Enclosing the natural occupation numbers of BeAl

BeAl has a bond of 2.43 Å, with z pointing from Be to Al. Ĥ is the Coulomb Hamiltonian of 5 electrons (12 more are frozen) in 8 orbitals: 5σ² 6σ² 2π¹ of Hartree–Fock (ROHF) in cc-pVTZ, and the 5 virtual combinations closest to the ANO-RCC-MB space. Its rounded integrals define a finite-basis problem, not the continuum one. Energies are in mEh, with totals counted from E(ROHF) = −256.447 Eh. The spin-averaged Fock levels are 5σ −451 (62% on Al), 6σ −277 (54% on Al), 2π −85/23, 7σ 24 (64% on Be), 3π 126/135 and 8σ 308 (51% on Be). Percentages are uncertified weights of orbitals on atoms and, below, of vectors in excitations i → a of the ROHF determinant (only the largest are listed).

ψ is the lowest of 252 ²B₁ states (in C₂v), and n₁ ≥ … ≥ n₈ are the eigenvalues of its spin-summed one-electron density matrix. Given sharp floors L under its energy and β under the next level, bound them from the energies E and occupations of trial states φ: configuration interaction truncated by excitation rank. Bounds are rounded outwards. Widths are taken from the printed bounds; other table entries, intermediate steps and diagnostics use unrounded values.

As an exception, sums of occupations come from their rounded bounds. The margin (±) from Weyl's inequality is rounded up.

The second ²B₁ level (66% 6σ → 7σ), rounded down, is β = 10. A verified Cholesky factorization of Ĥ − β plus a rank-one term proves that only ψ lies below it (this step needs the whole matrix, and is not timed below). A converged Temple bound gives L ≈ −68.26248. By Eckart, the angle between φ and ψ has sin²θ ≤ (E − L)/(β − L). Half of any orbital's occupation is a probability, sin²α, and no measurement separates two states by more than their angle, so α moves by at most θ. By min–max this holds for each n_k.

CISDT lies 2.5670 above L, so θ ≤ arcsin √(2.5670/78.262) ≈ 0.1822. Its n₄ = 0.1330 has α = 0.2609, so ψ's lies between 2 sin²(0.2609 − θ) and 2 sin²(0.2609 + θ), in [0.012, 0.368]. Its n₂ = 1.7952 has α = 1.2451, so ψ's lies between 2 sin²(1.2451 − θ) and 2 sin²(1.2451 + θ), in [1.527, 1.960]. Weyl's inequality with the trace distance gives only n₄ = 0.1330 ± 0.363, which does not even prove it positive. The last column divides by the uncertified true n₄ = 0.143.
φ | dimension | ms to find φ | E − L | θ ≤ | true θ (uncertified) | n₂ of φ | of ψ | n₄ of φ | of ψ | width/n₄
ROHF | 1 | <0.1 | 68.3 | 1.21 | 0.41 | 2 | [0.255, 2] | 0 | [0, 1.745] | 12
CIS | 10 | 0.7 | 67.4 | 1.19 | 0.41 | 1.9965 | [0.223, 2] | 0.0035 | [0, 1.777] | 12
CISD | 60 | 0.9 | 4.72 | 0.249 | 0.086 | 1.8133 | [1.438, 1.993] | 0.1186 | [0, 0.450] | 3.1
CISDT | 154 | 3 | 2.57 | 0.183 | 0.056 | 1.7952 | [1.527, 1.960] | 0.1330 | [0.012, 0.368] | 2.5
CISDTQ | 233 | 7 | 0.0545 | 0.0264 | 0.0069 | 1.7781 | [1.743, 1.811] | 0.1426 | [0.116, 0.171] | 0.38

With CISDTQ's θ ≤ 0.0264:
occupation | φ's natural orbital | in φ | α | in ψ
n₁ | 98% 5σ | 1.9358 | 1.3906 | [1.915, 1.954]
n₂ | 98% 6σ | 1.7781 | 1.2312 | [1.743, 1.811]
n₃ | 100% 2π | 0.9813 | 0.7761 | [0.928, 1.035]
n₄ | 100% 7σ | 0.1426 | 0.2703 | [0.116, 0.171]
n₅ | 93% 2π | 0.0566 | 0.1691 | [0.040, 0.076]
n₆ | 100% 3π | 0.0528 | 0.1631 | [0.037, 0.071]
n₇ | 93% 3π | 0.0337 | 0.1301 | [0.021, 0.049]
n₈ | 100% 8σ | 0.0191 | 0.0979 | [0.010, 0.031]

The weak occupations, from n₄ on, add up to [0.22, 0.40], while 5 less the others gives [0.20, 0.42]. Between 0.02 and 1.98, a common rule for choosing active orbitals, lie n₁ to n₇, and n₈ remains undecided. Lowering L by 0.1 would widen n₄ to [0.100, 0.192], by 1 to [0.047, 0.284] and by 10 to [0, 0.665].

Varying Be–Al, with new orbitals, CISDTQ gives:
Be–Al | E − L | β − L | θ ≤ | n₂ of φ | of ψ | n₄ of φ | of ψ
2.10 Å | 0.0778 | 77 | 0.0319 | 1.7657 (6σ) | [1.723, 1.806] | 0.1568 (7σ) | [0.124, 0.193]
2.43 Å | 0.0545 | 78 | 0.0264 | 1.7781 (6σ) | [1.743, 1.811] | 0.1426 (7σ) | [0.116, 0.171]
2.80 Å | 0.0209 | 78 | 0.0164 | 1.7874 (6σ) | [1.766, 1.808] | 0.1170 (7σ) | [0.102, 0.133]
3.30 Å | 0.00406 | 82 | 0.00703 | 1.7992 (6σ) | [1.790, 1.808] | 0.0844 (7σ) | [0.078, 0.091]
3.90 Å | 0.000572 | 96 | 0.00245 | 1.8020 (6σ) | [1.7990, 1.8049] | 0.0716 (7σ) | [0.0697, 0.0735]